Covering a molecule with small reduced density matrices: 8 electrons in 7 orbitals of maleimide with its N–H10 bond stretched to 1.20 Å

Maleimide (C₄H₃NO₂, SMILES O=C1C=CC(=O)N1, with its heavy atoms numbered from the left), with its N–H10 bond stretched from 1.01 to 1.20 Å. We keep 8 electrons in 7 localized RHF/6-31G orbitals, and freeze the other 42. Filled in the mean field: 1 = σ(N–H10), 2 = π(O1–C2), 3 = π(C5–O6), 4 = p(N). Empty: 5 = π*(O1–C2), 6 = π*(C5–O6), 7 = σ*(N–H10).

H = Σ h_pq E_pq + ½ Σ (pq|rs)(E_pq E_rs − δ_qr E_ps), where E_pq = a_p†a_q + b_p†b_q, and a and b annihilate up and down electrons. Our bounds are for this finite model, defined by these rounded integrals, with h_pq = h_qp, (pq|rs) = (qp|rs) = (rs|pq) and all others zero. Repulsion integrals under 8 were replaced by their mean field. All energies are in millihartree.
h11 = −3393, h22 = −2373, h33 = −2373, h44 = −3109, h55 = −2152, h66 = −2152, h77 = −2467, h17 = −403, h23 = 19, h24 = −66, h25 = 100, h26 = 10, h34 = −66, h35 = −10, h36 = −100, h45 = −199, h46 = 199, h56 = 25
(11|11) = 704, (11|22) = 226, (11|33) = 226, (11|44) = 514, (11|55) = 283, (11|66) = 283, (11|77) = 634, (22|22) = 586, (22|33) = 141, (22|44) = 255, (22|55) = 501, (22|66) = 168, (22|77) = 211, (33|33) = 586, (33|44) = 255, (33|55) = 168, (33|66) = 501, (33|77) = 211, (44|44) = 588, (44|55) = 334, (44|66) = 334, (44|77) = 455, (55|55) = 535, (55|66) = 207, (55|77) = 260, (66|66) = 535, (66|77) = 260, (77|77) = 646
(14|14) = 47, (17|17) = 169, (25|25) = 146, (36|36) = 146, (45|45) = 44, (46|46) = 44, (47|47) = 19
(11|17) = 71, (11|25) = −32, (11|36) = 32, (11|45) = 82, (11|46) = −82, (11|56) = −29, (22|17) = 23, (22|25) = 102, (22|26) = 28, (22|35) = 24, (22|36) = 22, (22|45) = −56, (22|46) = −25, (22|56) = 14, (33|17) = 23, (33|25) = −22, (33|26) = −24, (33|35) = −28, (33|36) = −102, (33|45) = 25, (33|46) = 56, (33|56) = 14, (44|17) = 133, (44|25) = −51, (44|36) = 51, (44|45) = 84, (44|46) = −84, (44|56) = −32, (55|17) = 49, (55|24) = 15, (55|25) = −14, (55|26) = 16, (55|35) = 24, (55|36) = 29, (55|45) = −48, (55|46) = −37, (66|17) = 49, (66|25) = −29, (66|26) = −24, (66|34) = 15, (66|35) = −16, (66|36) = 14, (66|45) = 37, (66|46) = 48, (77|25) = −27, (77|36) = 27, (77|45) = 69, (77|46) = −69, (77|56) = −25
(14|15) = 16, (14|16) = −16, (14|47) = 26, (14|57) = 10, (14|67) = −10, (15|47) = 9, (16|47) = −9, (17|25) = −14, (17|36) = 14, (17|45) = 33, (17|46) = −33, (17|56) = −13, (23|25) = 11, (23|36) = −11, (24|25) = −28, (24|45) = −8, (25|26) = 14, (25|56) = 11, (34|36) = 28, (34|46) = 8, (35|36) = 14, (36|56) = −11, (45|46) = −19, (45|56) = −11, (46|56) = 11

We want to raise a lower bound on the energy E of the lowest singlet by treating small clusters of orbitals exactly. Which clusters should they be, and how much does it matter that they agree where they overlap? The variational 2-RDM (two-electron reduced density matrix) lower bound, or bootstrap, is a semidefinite program. Its unknowns are the one- and two-body moments (expectation values), and it minimizes ⟨H⟩ under conditions that the true state meets. The moments that it finds, the minimizer, need not be those of any state. They can be taken real, and averaged over spin rotations and the changes of orbitals' signs that leave H unchanged. We start with the sum rules ⟨N⟩ = 8, ⟨E_pq N⟩ = 8⟨E_pq⟩ and ⟨S²⟩ = 0, and with ⟨O†O⟩ ≥ 0 for every O that removes two electrons (the P condition), adds two (Q) or moves one (G). At each step we try several further conditions, and keep the cheapest that gains at least three quarters as much as the best.

For orbital 1, say, α1 = a1†a1, β1 = b1†b1, α1′ = 1 − α1, n1 = E11, m1 = 2 − n1, S1 is its spin, and z1 and s1 project on zero and single occupation. A configuration lists the number of electrons in each orbital. The upper bound comes from a truncated configuration-interaction (CI) trial state, here multireference CISD (up to two electrons moved from 2222000, 2022200 or 2202020), at −13732.766. Its main configurations, with their weights rounded down, are 2222000 92.9%, 2022200 2.3%, 2202020 2.3%, 0222002 1.1%, 2122100 0.17%, 2212010 0.17%. We build several such states with the help of full CI, which is affordable here, and pick one with a small error. Full CI also guides the search, by showing how much is left to gain. Numbers are computed in floating point unless they are called proved. Proved bounds are rounded outwards. Unproved energies and gains can be off by 1 in their last digit, as we round them so that they add up. Working uses the printed numbers, an expectation value given without working uses the unrounded moments, and a 0 may be a small number rounded.

Step 1. P, Q and G give −13737.348, which leaves a gap of 4.582. We show a few of the moments, rounded, in units of 10⁻⁴. We mostly pick ones that differ a lot from the trial state's, or that a test below depends on.
moment | meaning | trial state | minimizer
z4 | p(N) empty | 24 | 62
m1n7 | holes in σ(N–H10) times electrons in σ*(N–H10) | 502 | 555
m4n7 | holes in p(N) times electrons in σ*(N–H10) | 33 | 156
n5n7 | electrons in π*(O1–C2) times electrons in σ*(N–H10) | 30 | 433
n6n7 | electrons in π*(C5–O6) times electrons in σ*(N–H10) | 30 | 433
S4·S7 | spin correlation of p(N) and σ*(N–H10) | 6 | 21
E54² | a pair from p(N) to π*(O1–C2) | −577 | −935
Against the trial state, the minimizer changes the terms of H that move no electrons by +7.83. Among the others, it saves most on moving a pair from p(N) to π*(O1–C2) (−1.58), then a pair from p(N) to π*(C5–O6) (−1.58), then a pair from σ(N–H10) to σ*(N–H10) (−1.27).
With K = n5 + n6 + n7 electrons excited, ⟨K(K − 1)⟩/⟨K⟩ would be 1 for double excitations alone. It is 1.05 in the trial state and 2.31 in the minimizer, whose excitations come in larger bunches.

Erdahl's T1 condition is ⟨O†O + OO†⟩ ≥ 0 for any sum O of products of three annihilators. The three-body terms cancel. T2 is like T1, but for products of a creator followed by two annihilators. The negative eigenvalues of the whole T1 matrix, over spin orbitals, add up to −1801 in those units, with most weight on products of the orbitals 237 (13%), 456 (8%), 156 (7%) and 155 (5%). Those of T2 add up to −11351, led by 5†27 (4%), 6†37 (4%), 2†45 (3%) and 3†46 (3%).

To find the numbered tests, we scan thousands of simple inequalities at the minimizer, and pick a few that it breaks, favouring short ones with a large estimated gain.

(1) X = α1′ + β1′ + α4′ − α7 − β7 takes integer values, so X(X − 1) ≥ 0.
⟨½X(X − 1)⟩ = ⟨α7 + β7 + α1′β1′ + α1′α4′ + β1′α4′ − α1′α7 − β1′α7 − α1′β7 − β1′β7 − α4′α7 − α4′β7 + α7β7⟩ = 163 + 163 + 126 + 11 + 24 − 148 − 129 − 129 − 148 − 32 − 46 + 133 = −12, which is impossible. The trial state gives 1.7.

(2) W = S1·S4 − S4·S7 vanishes unless p(N) has an unpaired electron. If only orbital 1 has one too, W ≥ −¾, and if only 7 has, W ≥ −¼. If both have, W is 0 in the quartet and ±½√3 in the doublets. So, rounding down, W ≥ −⅞ s4.
⟨⅞ s4 + S1·S4 − S4·S7⟩ = ⅞(25) + (−19) − 21 ≈ −18.1, which is impossible. The trial state gives 8.

We can ask that a few orbitals have a positive reduced density matrix, with only the electron numbers and spins that the other orbitals can complete. Its higher moments are new unknowns, shared with any other condition on those orbitals.
A condition's cost is its number of Lagrange multipliers: one for an equation or inequality, and r(r + 1)/2 for each spin block with r rows, which makes 3724 for P, Q and G. Its least eigenvalue is that of its matrix at the current minimizer, in the moments' units, with a row for each distinct product of operators. Its gain is the rise in the bound when we add it and solve again. A density matrix has a row for each allowed state. Higher moments are chosen to make the least eigenvalue as large as possible, even where kept conditions share them.
We rank the small sets of orbitals by an estimate of their gain, and try the leading ones and a few others. Once we have kept two sets of four orbitals, we rank only sets of three, and try a set of four only if a test points to it or it was a runner-up in the last step.
condition | cost | least eigenvalue | gain
density matrix of {1,4,5} | 105 | −0.47 | 0.048
density matrix of {1,4,7} | 105 | −1.9 | 0.685
density matrix of {2,4,5} | 105 | −4.3 | 0.780
density matrix of {3,4,6} | 105 | −4.3 | 0.780
density matrix of {2,4,5,6} | 902 | −1.9 | 1.516
density matrix of {3,4,5,6} | 902 | −1.9 | 1.516
We keep the density matrix of {2,4,5,6}, and the gap falls to 3.066.

T2′ extends T2 by letting each of its two squares add its own single annihilators, on any of the same orbitals, to O. Braces limit O to some orbitals. Doublet or quartet limits O to that spin. An independent density matrix keeps its higher moments to itself, which matters only if it has two or more orbitals in common with another. Three-positivity is ⟨O†O⟩ ≥ 0 for every O with terms of degree one and three, with the three-body moments as new unknowns.
How much of that density matrix was needed? Each of these follows from it, and is tried in its place.
condition | cost | least eigenvalue | gain | part of its gain
T1 on {2,4,5,6} | 220 | −55 | 0.812 | 54%
quartet T2 on {2,4,5,6} | 300 | −54 | 0.584 | 39%
density matrices of {2,4,5}, {2,4,6}, {2,5,6} and {4,5,6} | 420 | −4.4 | 1.126 | 74%
independent density matrices of {2,4,5}, {2,4,6}, {2,5,6} and {4,5,6} | 420 | – | 1.013 | 67%
T2′ on {2,4,5,6} | 2928 | −95 | 1.083 | 71%
T1 on {2,4,5,6} plus T2′ on {2,4,5,6} | 3148 | – | 1.165 | 77%
three-positivity on {2,4,5,6} | 5732 | −74 | 1.457 | 96%

Step 2.
moment | meaning | trial state | minimizer
z1 | σ(N–H10) empty | 116 | 126
m3n7 | holes in π(C5–O6) times electrons in σ*(N–H10) | 17 | 353
n5n7 | electrons in π*(O1–C2) times electrons in σ*(N–H10) | 30 | 376
S4·S7 | spin correlation of p(N) and σ*(N–H10) | 6 | 18
E71² | a pair from σ(N–H10) to σ*(N–H10) | −2131 | −2203
⟨K(K − 1)⟩/⟨K⟩ is 2.03, against 1.05 in the trial state.

(3) The spin of σ*(N–H10) can couple to p(N) only while that holds one electron, and S4·S7 is −¾ in a singlet and ¼ in a triplet. So S4·S7 ≤ ¼ s4.
⟨¼ s4 − S4·S7⟩ = ¼(29) − 18 = −10.75, which is impossible. The trial state gives 1.

(4) The spin of σ(N–H10) can't pair fully with p(N) and σ*(N–H10) at once. They have spin j ≤ 1, and its product with a spin ½ is at least −(j + 1)/2. So S1·(S4 + S7) ≥ −s1.
⟨s1 + S1·S4 + S1·S7⟩ = 40 + (−20) + (−26) = −6, which is impossible. The trial state gives 2.8.

condition | cost | least eigenvalue | gain if independent | gain
density matrix of {4,7} | 15 | −5.4 | – | 0.087
density matrix of {1,4,7} | 105 | −1.3 | – | 0.524
density matrix of {1,6,7} | 105 | −3.3 | – | 0.103
density matrix of {3,4,6} | 105 | −2.2 | 0.479 | 0.485
density matrix of {3,4,7} | 105 | −1.5 | – | 0.110
density matrix of {1,4,6,7} | 902 | −1.5 | 1.010 | 1.063
density matrix of {3,4,5,6} | 902 | −0.90 | 0.951 | 1.020
We keep the density matrix of {1,4,6,7}, and the gap falls to 2.003.

Step 3.
moment | meaning | trial state | minimizer
m1m2 | holes in σ(N–H10) times holes in π(O1–C2) | 16 | 249
m1n5 | holes in σ(N–H10) times electrons in π*(O1–C2) | 30 | 283
E63² | a pair from π(C5–O6) to π*(C5–O6) | −3078 | −3126
E71² | a pair from σ(N–H10) to σ*(N–H10) | −2131 | −2188
E65m1 | an electron from π*(O1–C2) to π*(C5–O6), times holes in σ(N–H10) | −14 | −50
⟨K(K − 1)⟩/⟨K⟩ is 1.46, against 1.05 in the trial state.

The negative eigenvalues of T1 add up to −534, led by 157 (14%), 257 (7%), 167 (7%) and 155 (6%). Those of T2 add up to −3094, led by 5†36 (3%), 1†15 (3%), 2†15 (3%) and 5†25 (3%).

(5) This tests the amplitude for moving an electron from π*(O1–C2) to π*(C5–O6) with the T1 operators u = a1b5a7, v = b1a5a7 and w = b1a6a7, writing (u,v) for ⟨u†v + vu†⟩.
(u,u) = ⟨α1β5α7 + α1′β5′α7′⟩ = ⟨α1′ − α1′β5 − α1′α7 + β5α7⟩ = 144 − 76 − 143 + 73 = −2, which is already impossible
(v,v) = ⟨β1α5α7 + β1′α5′α7′⟩ = ⟨β1′ − β1′α5 − β1′α7 + α5α7⟩ = 144 − 76 − 125 + 61 = 4
(w,w) = ⟨β1α6α7 + β1′α6′α7′⟩ = ⟨β1′ − β1′α6 − β1′α7 + α6α7⟩ = 144 − 13 − 125 + 14 = 20
(u,v) = ⟨−a1†b5†b1a5⟩ = 11
(u,w) = ⟨−a6†b1†b5a1⟩ = −20
(v,w) = ⟨−a6†a5β1′ + a6†a5α7⟩ = −(−23) + (−2) = 21
For O = u − v + w, (O,O) = −2 + 4 + 20 − 2(11) + 2(−20) − 2(21) = −82, which is impossible. The trial state gives 14.8.

condition | cost | least eigenvalue | gain if independent | gain
density matrix of {1,5,6} | 105 | −3.8 | 0.058 | 0.058
density matrix of {1,5,7} | 105 | −2.9 | 0.069 | 0.070
density matrix of {3,4,6} | 105 | −0.85 | 0.245 | 0.252
density matrix of {3,5,6} | 105 | −1.5 | 0.087 | 0.094
density matrix of {1,5,6,7} | 902 | −1.5 | 0.109 | 0.118
We keep the density matrix of {3,4,6}, and the gap falls to 1.751.

Step 4.
moment | meaning | trial state | minimizer
m1n5 | holes in σ(N–H10) times electrons in π*(O1–C2) | 30 | 278
n5n7 | electrons in π*(O1–C2) times electrons in σ*(N–H10) | 30 | 278
E63² | a pair from π(C5–O6) to π*(C5–O6) | −3078 | −3124
E71² | a pair from σ(N–H10) to σ*(N–H10) | −2131 | −2191
E65m1 | an electron from π*(O1–C2) to π*(C5–O6), times holes in σ(N–H10) | −14 | −48
Against the trial state, the minimizer changes the terms of H that move no electrons by +4.63. Among the others, it saves most on moving a pair from σ(N–H10) to σ*(N–H10) (−1.02), then a pair from π(C5–O6) to π*(C5–O6) (−0.66), then a pair from π(O1–C2) to π*(O1–C2) (−0.54).
⟨K(K − 1)⟩/⟨K⟩ is 1.45, against 1.05 in the trial state.

(6) This tests the amplitude for moving an electron from π*(O1–C2) to π*(C5–O6) with the T1 operators u = a1b5a7, v = a1b6a7 and w = a1a5b7.
(u,u) = ⟨α1β5α7 + α1′β5′α7′⟩ = ⟨α1′ − α1′β5 − α1′α7 + β5α7⟩ = 144 − 75 − 142 + 76 = 3
(v,v) = ⟨α1β6α7 + α1′β6′α7′⟩ = ⟨α1′ − α1′β6 − α1′α7 + β6α7⟩ = 144 − 13 − 142 + 15 = 4
(w,w) = ⟨α1α5β7 + α1′α5′β7′⟩ = ⟨α1′ − α1′α5 − α1′β7 + α5β7⟩ = 144 − 65 − 125 + 76 = 30
(u,v) = ⟨−b6†b5α1′ + b6†b5α7⟩ = −(−22) + (−17) = 5
(u,w) = ⟨−a5†b7†b5a7⟩ = −12
(v,w) = ⟨−a7†b6†b7a5⟩ = 16
For O = 2u − 2v + w, (O,O) = 4(3) + 4(4) + 30 − 8(5) + 4(−12) − 4(16) = −94, which is impossible. The trial state gives 16.2.

condition | cost | least eigenvalue | gain if independent | gain
density matrix of {1,2,5} | 105 | −2.6 | 0.032 | 0.038
density matrix of {1,5,6} | 105 | −3.8 | 0.058 | 0.059
density matrix of {1,5,7} | 105 | −2.8 | 0.061 | 0.062
density matrix of {2,3,7} | 105 | −0.32 | – | 0.001
density matrix of {3,5,6} | 105 | −1.6 | 0.097 | 0.132
density matrix of {1,5,6,7} | 902 | −1.5 | 0.108 | 0.126
The last addition has raised the gain of the density matrix of {3,5,6} from 0.094 to 0.132. We keep the density matrix of {3,5,6}, and the gap falls to 1.619.

Step 5.
moment | meaning | trial state | minimizer
m1n5 | holes in σ(N–H10) times electrons in π*(O1–C2) | 30 | 255
n5n7 | electrons in π*(O1–C2) times electrons in σ*(N–H10) | 30 | 251
E63² | a pair from π(C5–O6) to π*(C5–O6) | −3078 | −3118
E71² | a pair from σ(N–H10) to σ*(N–H10) | −2131 | −2190
E61E15 | electrons from σ(N–H10) to π*(C5–O6) and from π*(O1–C2) to σ(N–H10) | 0 | 32
⟨K(K − 1)⟩/⟨K⟩ is 1.39, against 1.05 in the trial state.

The negative eigenvalues of T1 add up to −497, led by 367 (26%), 125 (18%), 167 (9%) and 157 (8%). Those of T2 add up to −2507, led by 1†36 (5%), 7†25 (4%), 7†17 (4%) and 5†25 (3%).

(7) This tests the amplitude for moving an electron from π*(O1–C2) to π*(C5–O6) with the T1 operators u = a1b6a7, v = b1a5a7 and w = a1a5b7.
(u,u) = ⟨α1β6α7 + α1′β6′α7′⟩ = ⟨α1′ − α1′β6 − α1′α7 + β6α7⟩ = 143 − 13 − 142 + 14 = 2
(v,v) = ⟨β1α5α7 + β1′α5′α7′⟩ = ⟨β1′ − β1′α5 − β1′α7 + α5α7⟩ = 143 − 68 − 124 + 57 = 8
(w,w) = ⟨α1α5β7 + α1′α5′β7′⟩ = ⟨α1′ − α1′α5 − α1′β7 + α5β7⟩ = 143 − 59 − 124 + 68 = 28
(u,v) = ⟨−a1†b6†b1a5⟩ = −17
(u,w) = ⟨−a7†b6†b7a5⟩ = 14
(v,w) = ⟨−a1†b7†b1a7⟩ = −17
For O = 4u + 4v + w, (O,O) = 16(2) + 16(8) + 28 + 32(−17) + 8(14) + 8(−17) = −380, which is impossible. The trial state gives 121.

condition | cost | least eigenvalue | gain if independent | gain
density matrix of {1,2,5} | 105 | −1.8 | 0.023 | 0.030
density matrix of {1,5,6} | 105 | −2.9 | 0.048 | 0.050
density matrix of {1,5,7} | 105 | −2.4 | 0.056 | 0.056
density matrix of {2,4,7} | 105 | −0.04 | 0.000 | 0.006
density matrix of {1,5,6,7} | 902 | −1.3 | 0.085 | 0.095
We keep the density matrix of {1,5,6,7}, and the gap falls to 1.524.

These five additions cost 2916. Leaving out each addition in turn would lose 1.143, 0.486, 0.254, 0.101 and 0.095. For comparison, P, Q and G would leave 1.878 with the density matrices of all triples at a cost of 3675, or 1.824 with all of T1 at a cost of 6958, or 0.651 with all of T2′ at a cost of 74781.

For the conditions that we kept, the Lagrange multipliers write H as a constant plus terms with nonnegative expectation values (a sum-of-squares certificate, too long to print). Rounding them and the trial state, checking in exact arithmetic and rounding the result outwards proves −13734.291 ≤ E ≤ −13732.766.
Evaluating the certificate in the trial state shows where the remaining gap is, rounded so as to add up: 0.035 in P, 0.220 in Q, 0.851 in G, 0.165 in the density matrix of {2,4,5,6}, 0.108 in the density matrix of {1,4,6,7}, 0.079 in the density matrix of {3,4,6}, 0.046 in the density matrix of {3,5,6} and 0.020 in the density matrix of {1,5,6,7}. Full CI gives −13733.298, so 0.532 of the gap is the trial state's own error.